Bazley's bounds for two electrons on a sphere

Two electrons on the surface of a sphere in ℝ³ have H = −½(∇₁² + ∇₂²) + V, with V = 2/r along the chord r, for unit radius. For a radius of 2 bohr the energy is E/4 hartree. E is the lowest level of symmetry ³P°, whose states are functions of r times z₁ − z₂.

Bounds are rounded outwards (lower ones down, upper ones up). Gaps and other percentages come from the printed numbers.

Write the state as f(r) times the free state with orbital momenta 0 and 1. On f, H = 1 + K + V, and means ⟨…⟩ have the weight r³ on [0, 2]. Here Krᵏ = ¼k(k + 4) rᵏ − k(k + 2) rᵏ⁻², so Kr² = −8 + 3r² and Kr⁴ = −24r² + 8r⁴. ⟨Krᵏ⟩ = 0 and ⟨r⟩ = 8/5 give ⟨r⁻¹⟩ = 2/3, ⟨r²⟩ = 8/3, ⟨r³⟩ = 32/7, ⟨r⁴⟩ = 8, ⟨r⁵⟩ = 128/9, ⟨r⁶⟩ = 128/5, ⟨r⁷⟩ = 512/11, ⟨r⁸⟩ = 256/3 and ⟨r⁹⟩ = 2048/13.

K has eigenfunctions f₀ = 1, f₁ = 1 − (3/8)r² and f₂ = 1 − r² + (5/24)r⁴, at 0, 3 and 8, and ⟨f₁²⟩ = ⟨1 − (3/4)r² + (9/64)r⁴⟩ = 1 − 2 + 9/8 = 1/8 and ⟨f₂²⟩ = ⟨1 − 2r² + (17/12)r⁴ − (5/12)r⁶ + (25/576)r⁸⟩ = 1 − 16/3 + 34/3 − 32/3 + 100/27 = 1/27. If P projects on the first n, Schwarz's inequality gives Bazley's V ≥ P(PV⁻¹P)⁻¹P. K plus this smaller operator is an n × n matrix with all other levels untouched, so its levels are lower bounds. V⁻¹ = r/2 needs
⟨f₀|r|f₀⟩ = ⟨r⟩ = 8/5
⟨f₀|r|f₁⟩ = ⟨r − (3/8)r³⟩ = 8/5 − 12/7 = −4/35
⟨f₁|r|f₁⟩ = ⟨r − (3/4)r³ + (9/64)r⁵⟩ = 8/5 − 24/7 + 2 = 6/35
⟨f₀|r|f₂⟩ = ⟨r − r³ + (5/24)r⁵⟩ = 8/5 − 32/7 + 80/27 = −8/945
⟨f₁|r|f₂⟩ = ⟨r − (11/8)r³ + (7/12)r⁵ − (5/64)r⁷⟩ = 8/5 − 44/7 + 224/27 − 40/11 = −268/10395
⟨f₂|r|f₂⟩ = ⟨r − 2r³ + (17/12)r⁵ − (5/12)r⁷ + (25/576)r⁹⟩ = 8/5 − 64/7 + 544/27 − 640/33 + 800/117 = 6616/135135.
Normalized, V⁻¹ ≈ [[0.8000, −0.1616, −0.02199], [−0.1616, 0.6857, −0.1895], [−0.02199, −0.1895, 0.6609]], which is inverted before rounding.
n = 1 gives the level 2/(8/5) ≈ 1.250 < 3, so E − 1 ≥ 1.250.
For n = 2, inverting and adding K gives [[1.3125, 0.3094], [0.3094, 4.5313]], with lowest eigenvalue 2.9219 − √(1.6094² + 0.3094²) ≈ 1.283 < 8, so E − 1 ≥ 1.283.
For n = 3, inverting and adding K gives [[1.325, 0.352, 0.145], [0.352, 4.678, 0.493], [0.145, 0.493, 9.659]], with lowest eigenvalue 1.287 < 15, so E − 1 ≥ 1.287.

From above, ⟨1/r − (3/8)r⟩ = 2/3 − 3/5 = 1/15 and ⟨1/r − (3/4)r + (9/64)r³⟩ = 2/3 − 6/5 + 9/14 = 23/210 give the Ritz matrix [[1.333, 0.377], [0.377, 4.752]], with lowest eigenvalue 3.0425 − √(1.7095² + 0.377²) ≈ 1.292. Here are the bounds on E − 1, with gaps relative to V's shift of this level, about 1.29.
n | lower | upper | gap
1 | 1.250 | 1.334 | 6.5%
2 | 1.2830 | 1.2923 | 0.72%
4 | 1.2887 | 1.2901 | 0.11%
8 | 1.28971 | 1.28989 | 0.014%
16 | 1.289853 | 1.289876 | 0.0018%
32 | 1.2898721 | 1.2898751 | 0.00023%
The last step divides the gap by 0.0018/0.00023 ≈ 7.8 ≈ 2^3.0, and 96% of the rest is the lower bound's, measured from the middle of the final enclosure. Even functions miss the cusp f′(0)/f(0) = 2/3. Inner projections and Rayleigh–Ritz on 3 powers of r, odd ones included (10 ms), give 1.289874966 ≤ E − 1 ≤ 1.289874982. Altogether 2.289874966 ≤ E ≤ 2.289874982.